Temple's inequality for a quartic potential in two dimensions

(a) A particle in two dimensions has H = −∇² + V with V = 9r⁴ (ħ²/2m = 1). E₀ is its lowest energy. Enclose E₀ from the mean and variance of H in simple states, with a proved bound on the next level.
(b) E₀ is its lowest energy with angular momentum ℓ = 3. The rest is as in (a).

Bounds are rounded outwards (lower ones down, upper ones up), and energy variances are rounded up. Gaps and percentages come from the rounded numbers as printed.

(a) The ground state has no node, so work among radial states. Here ∇²ψ = ψ″ + ψ′/r, with weight r.

Let E₁ be the next level in this sector. The harmonic potential V₀ = 16r² has levels eₙ = 4(4n + 2). Since
  V − V₀ + 64/9 = 9r⁴ − 16r² + 64/9 = 9(r² − 8/9)² ≥ 0
min–max gives E₁ ≥ 24 − 64/9 = 152/9.

If E₁ ≥ ρ, then (H − E₀)(H − ρ) ≥ 0, so a state of mean energy η < ρ and variance σ² gives Temple's bounds η − σ²/(ρ − η) ≤ E₀ ≤ η. Take ρ = 152/9.

For ψ = φ = e^(−7r²/4), (H − 7)ψ = (9r⁴ − 49r²/4)φ. Averaging over the normalized φ², ⟨rⁿ⁺²⟩/⟨rⁿ⟩ = (n + 2)/7, so ⟨r²⟩ = 2/7, ⟨r⁴⟩ = 8/49, ⟨r⁶⟩ = 48/343 and ⟨r⁸⟩ = 384/2401. Then
  (ψ, (H − 7)ψ) = ⟨9r⁴ − 49r²/4⟩ = 72/49 − 7/2 = −199/98
  ‖(H − 7)ψ‖² = ⟨81r⁸ − 441r⁶/2 + 2401r⁴/16⟩ = 31104/2401 − 216/7 + 49/2 = 31681/4802
so η = 7 − 199/98 = 487/98 and σ² = 31681/4802 − (199/98)² < 2.48. Thus E₀ ≥ 487/98 − 2.48/(152/9 − 487/98) > 4.7613.

For ψ = (1 + 4r²/3)φ with φ = e^(−5r²/2), (H − 5)ψ = (12r⁶ − 73r⁴/3 + 25r²/3 − 1/3)φ. Averaging over the normalized φ², ⟨rⁿ⁺²⟩/⟨rⁿ⟩ = (n + 2)/10, so ⟨r²⟩ = 1/5, ⟨r⁴⟩ = 2/25, ⟨r⁶⟩ = 6/125, ⟨r⁸⟩ = 24/625, ⟨r¹⁰⟩ = 24/625 and ⟨r¹²⟩ = 144/3125. Then
  ‖ψ‖² = ⟨16r⁴/9 + 8r²/3 + 1⟩ = 32/225 + 8/15 + 1 = 377/225
  (ψ, (H − 5)ψ) = ⟨16r⁸ − 184r⁶/9 − 119r⁴/9 + 71r²/9 − 1/3⟩ = 384/625 − 368/375 − 238/225 + 71/45 − 1/3 = −338/1875
  ‖(H − 5)ψ‖² = ⟨144r¹² − 584r¹⁰ + 7129r⁸/9 − 3722r⁶/9 + 257r⁴/3 − 50r²/9 + 1/9⟩ = 20736/3125 − 14016/625 + 57032/1875 − 7444/375 + 514/75 − 10/9 + 1/9 = 5903/9375
so η = 5 + (−338/1875)/(377/225) = 3547/725 and σ² = (5903/9375)/(377/225) − (78/725)² < 0.365. Thus E₀ ≥ 3547/725 − 0.365/(152/9 − 3547/725) > 4.8619.

For ψ = (1 + 5r²/6 − r⁴/3)φ with φ = e^(−2r²), (H − 5)ψ = (−3r⁸ + 77r⁶/6 − 16r⁴ + 31r²/6 − 1/3)φ. Averaging over the normalized φ², ⟨rⁿ⁺²⟩/⟨rⁿ⟩ = (n + 2)/8, so ⟨r²⟩ = 1/4, ⟨r⁴⟩ = 1/8, ⟨r⁶⟩ = 3/32, ⟨r⁸⟩ = 3/32, ⟨r¹⁰⟩ = 15/128, ⟨r¹²⟩ = 45/256, ⟨r¹⁴⟩ = 315/1024 and ⟨r¹⁶⟩ = 315/512. Then
  ‖ψ‖² = ⟨r⁸/9 − 5r⁶/9 + r⁴/36 + 5r²/3 + 1⟩ = 1/96 − 5/96 + 1/288 + 5/12 + 1 = 397/288
  (ψ, (H − 5)ψ) = ⟨r¹² − 61r¹⁰/9 + 469r⁸/36 − 20r⁶/9 − 139r⁴/12 + 44r²/9 − 1/3⟩ = 45/256 − 305/384 + 469/384 − 5/24 − 139/96 + 11/9 − 1/3 = −379/2304
  ‖(H − 5)ψ‖² = ⟨9r¹⁶ − 77r¹⁴ + 9385r¹²/36 − 1325r¹⁰/3 + 7031r⁸/18 − 1565r⁶/9 + 1345r⁴/36 − 31r²/9 + 1/9⟩ = 2835/512 − 24255/1024 + 46925/1024 − 6625/128 + 7031/192 − 1565/96 + 1345/288 − 31/36 + 1/9 = 359/2304
so η = 5 + (−379/2304)/(397/288) = 15501/3176 and σ² = (359/2304)/(397/288) − (379/3176)² < 0.0988. Thus E₀ ≥ 15501/3176 − 0.0988/(152/9 − 15501/3176) > 4.8724.

So 4.8724 ≤ E₀ ≤ 4.8807, a gap of 0.17% of the zero-point energy. Numerically (uncertified) E₀ ≈ 4.87744. On the same scale the lower bounds 4.7613, 4.8619 and 4.8724 miss it by 2.4%, 0.32% and 0.10%, and the upper bounds 4.9694, 4.8925 and 4.8807 by 1.9%, 0.31% and 0.067%. With the numerical E₁ ≈ 19.82 for ρ, the last state would give about 4.87405 (uncertified).

(b) Writing ψ = r³e^(3iθ)f(r) makes f a radial function in 8 dimensions, with ∇²f = f″ + 7f′/r and weight r⁷.

The harmonic potential V₀ = 25r² has levels eₙ = 5(4n + 8). Since
  V − V₀ + 139/8 = 9r⁴ − 25r² + 139/8 = 9(r² − 25/18)² + 1/72 ≥ 0
min–max gives E₁ ≥ 60 − 139/8 = 341/8.

Take ρ = 341/8.

For f = φ = e^(−9r²/4), (H − 36)f = (9r⁴ − 81r²/4)φ. Averaging over the normalized φ², ⟨rⁿ⁺²⟩/⟨rⁿ⟩ = (n + 8)/9, so ⟨r²⟩ = 8/9, ⟨r⁴⟩ = 80/81, ⟨r⁶⟩ = 320/243 and ⟨r⁸⟩ = 4480/2187. Then
  (f, (H − 36)f) = ⟨9r⁴ − 81r²/4⟩ = 80/9 − 18 = −82/9
  ‖(H − 36)f‖² = ⟨81r⁸ − 729r⁶/2 + 6561r⁴/16⟩ = 4480/27 − 480 + 405 = 2455/27
so η = 36 − 82/9 = 242/9 and σ² = 2455/27 − (82/9)² = 641/81. Thus E₀ ≥ 242/9 − (641/81)/(341/8 − 242/9) = 89686/3399 > 26.385.

For f = (1 + 7r²/3)φ with φ = e^(−3r²), (H − 27)f = (21r⁶ − 75r⁴ + 69r² − 49/3)φ. Averaging over the normalized φ², ⟨rⁿ⁺²⟩/⟨rⁿ⟩ = (n + 8)/12, so ⟨r²⟩ = 2/3, ⟨r⁴⟩ = 5/9, ⟨r⁶⟩ = 5/9, ⟨r⁸⟩ = 35/54, ⟨r¹⁰⟩ = 70/81 and ⟨r¹²⟩ = 35/27. Then
  ‖f‖² = ⟨49r⁴/9 + 14r²/3 + 1⟩ = 245/81 + 28/9 + 1 = 578/81
  (f, (H − 27)f) = ⟨49r⁸ − 154r⁶ + 86r⁴ + 278r²/9 − 49/3⟩ = 1715/54 − 770/9 + 430/9 + 556/27 − 49/3 = −95/54
  ‖(H − 27)f‖² = ⟨441r¹² − 3150r¹⁰ + 8523r⁸ − 11036r⁶ + 7211r⁴ − 2254r² + 2401/9⟩ = 1715/3 − 24500/9 + 33145/6 − 55180/9 + 36055/9 − 4508/3 + 2401/9 = 229/18
so η = 27 + (−95/54)/(578/81) = 30927/1156 and σ² = (229/18)/(578/81) − (285/1156)² < 1.73. Thus E₀ ≥ 30927/1156 − 1.73/(341/8 − 30927/1156) > 26.644.

So 26.644 ≤ E₀ ≤ 26.754, a gap of 0.41% of the height above the bottom of the well. Numerically (uncertified) E₀ ≈ 26.7148. On the same scale the lower bounds 26.385 and 26.644 miss it by 1.2% and 0.27%, and the upper bounds 26.889 and 26.754 by 0.65% and 0.15%. With the numerical E₁ ≈ 47.91 for ρ, the last state would give about 26.6717 (uncertified).